Quantum free energy of scalar vibrations on the stacked triangular lattice at T = 1/8

The infinite stacked triangular lattice has a site at each integer (r₁,r₂,r₃). Bonds join sites that differ by (1,0,0), (0,1,0), (0,0,1) or (1,−1,0). Each site has one displacement u, with mass 1 and a pinning energy (1/2)u². Bonds have energy ½κ(u − u′)², with κ = 1 on every bond. With ħ and Boltzmann's constant 1, bound W, the excess of the quantum over the classical free energy per mode.

Bounds are rounded outwards (lower ones down, upper ones up), and the gaps between them come from the printed numbers.

W is the mean of g = T ln(sinh y/y), y = 4√x, over the eigenvalues x = ω² of D, the matrix of force constants. As a sum of T ln(1 + x/ν²) over Matsubara frequencies ν, g(x) has derivatives of alternating sign. The largest absolute row sum of D is 17, so x ≤ 17, and pinning gives x ≥ 1.

Summing the squares in a row of Dᵏ gives the diagonal of D²ᵏ.
D²: 9² + 8×1² = 89; D⁴: 89² + 2×18² + 6×16² + 18×2² + 8×1² = 10185; D⁶: 933² + 2×264² + 6×210² + 18×48² + 2×27² + 6×21² + 12×6² + 36×3² + 8×1² = 1320821.

For k = 0, 1, …, the moments mₖ = ⟨xᵏ⟩ begin 1, 9, 89, 933, 10185, 114609, 1320821, 15519681. The means of (17 − x)xᵏ begin 8, 64, 580, 5676, 58536, 627532. Those of (x − 1)xᵏ begin 8, 80, 844, 9252, 104424, 1206212, and with both factors 56, 516, 5096, 52860.

A Gauss, Radau or Lobatto rule replaces the spectrum by a few weighted nodes with the same moments up to order K, fixing none, one or both ends of x's range as nodes. The others are the roots of a polynomial that is orthogonal under the weight which vanishes at those ends. The rule integrates a Hermite interpolant of g, whose remainder has one sign, so rules with a node at 1 give lower bounds and the others upper bounds.
K = 1: Lobatto gives (1/2) g(1) + (1/2) g(17) ≈ 0.120 + 0.812, so W ≥ 0.932.
   Gauss gives g(9), so W ≤ 1.103.
K = 2: Radau gives (1/9) g(1) + (8/9) g(10) ≈ 0.027 + 1.046, so W ≥ 1.073.
   Radau gives (8/9) g(8) + (1/9) g(17) ≈ 0.911 + 0.181, so W ≤ 1.092.
K = 3: Lobatto gives (17/230) g(1) + 0.8756 g(129/14) + (11/218) g(17) ≈ 0.0177 + 0.9798 + 0.0820, so W ≥ 1.0795.
   Gauss, from the roots of 2x² − 33x + 119, gives 0.37185 g((33 − √137)/4) + 0.62815 g((33 + √137)/4) ≈ 0.29347 + 0.79194, so W ≤ 1.0855.
K = 4: Radau, from the roots of 22x² − 406x + 1739, gives (43/1355) g(1) + 0.4773 g(6.758) + 0.49098 g(11.697) ≈ 0.0076 + 0.4393 + 0.6365, so W ≥ 1.0834.
   Radau, from the roots of 34x² − 518x + 1679, gives 0.2824 g(4.677) + 0.70168 g(10.558) + (43/2699) g(17) ≈ 0.20473 + 0.85424 + 0.02588, so W ≤ 1.0849.
K = 5: Lobatto, from the roots of 1195x² − 20664x + 81659, gives 0.02400 g(1) + 0.39022 g(6.1123) + 0.57857 g(11.180) + 0.007207 g(17) ≈ 0.00576 + 0.33679 + 0.72958 + 0.01171, so W ≥ 1.08384.
   Gauss, from the roots of 43x³ − 1035x² + 7467x − 15207, gives 0.137184 g(3.44957) + 0.526318 g(8.36644) + 0.336498 g(12.2538) ≈ 0.08112 + 0.55450 + 0.44880, so W ≤ 1.08442.
K = 6: Radau, from the roots of 2183x³ − 57437x² + 469373x − 1158766, gives 0.01284 g(1) + 0.204231 g(4.632) + 0.522202 g(9.1362) + 0.260724 g(12.5426) ≈ 0.00308 + 0.14712 + 0.58127 + 0.35270, so W ≥ 1.08417.
   Radau, from the roots of 5969x³ − 136111x² + 921323x − 1737542, gives 0.11033 g(3.1474) + 0.47036 g(7.8034) + 0.41687 g(11.852) + 0.002443 g(17) ≈ 0.06128 + 0.47431 + 0.54480 + 0.00397, so W ≤ 1.08436.

Gaps are relative to the last row's midpoint, W ≈ 1.08, and some odd K are skipped.
K | W ≥ | W ≤ | gap/W
6 | 1.08417 | 1.08436 | 0.018%
7 | 1.084221 | 1.084300 | 0.0073%
8 | 1.084262 | 1.084292 | 0.0028%
10 | 1.0842754 | 1.0842808 | 0.00050%
12 | 1.0842777 | 1.0842788 | 0.00010%
These rules and 16 exact moments took 0.07 s. The Wigner–Kirkwood series begins 3 − 712/45 + 159232/945 − 99328/45 ≈ −2052, with growing terms. At K = 8, knowing only x ≤ 34 gives W ≤ 1.084296, and having no ceiling W ≤ 1.084300, which multiply the gap by 1.1 and 1.3. A floor of 0 in place of 1 gives W ≥ 1.084222, which multiplies it by 2.3.

The derivatives of √x and ln x alternate too, so the K = 12 rules put the zero-point energy per mode at 1.4772961 ≤ ⟨ω⟩/2 ≤ 1.4772997. Applied to T ln(2 sinh y), which includes the classical T ln(ω/T), they give the whole free energy per mode, 1.4772959 ≤ f ≤ 1.4772996.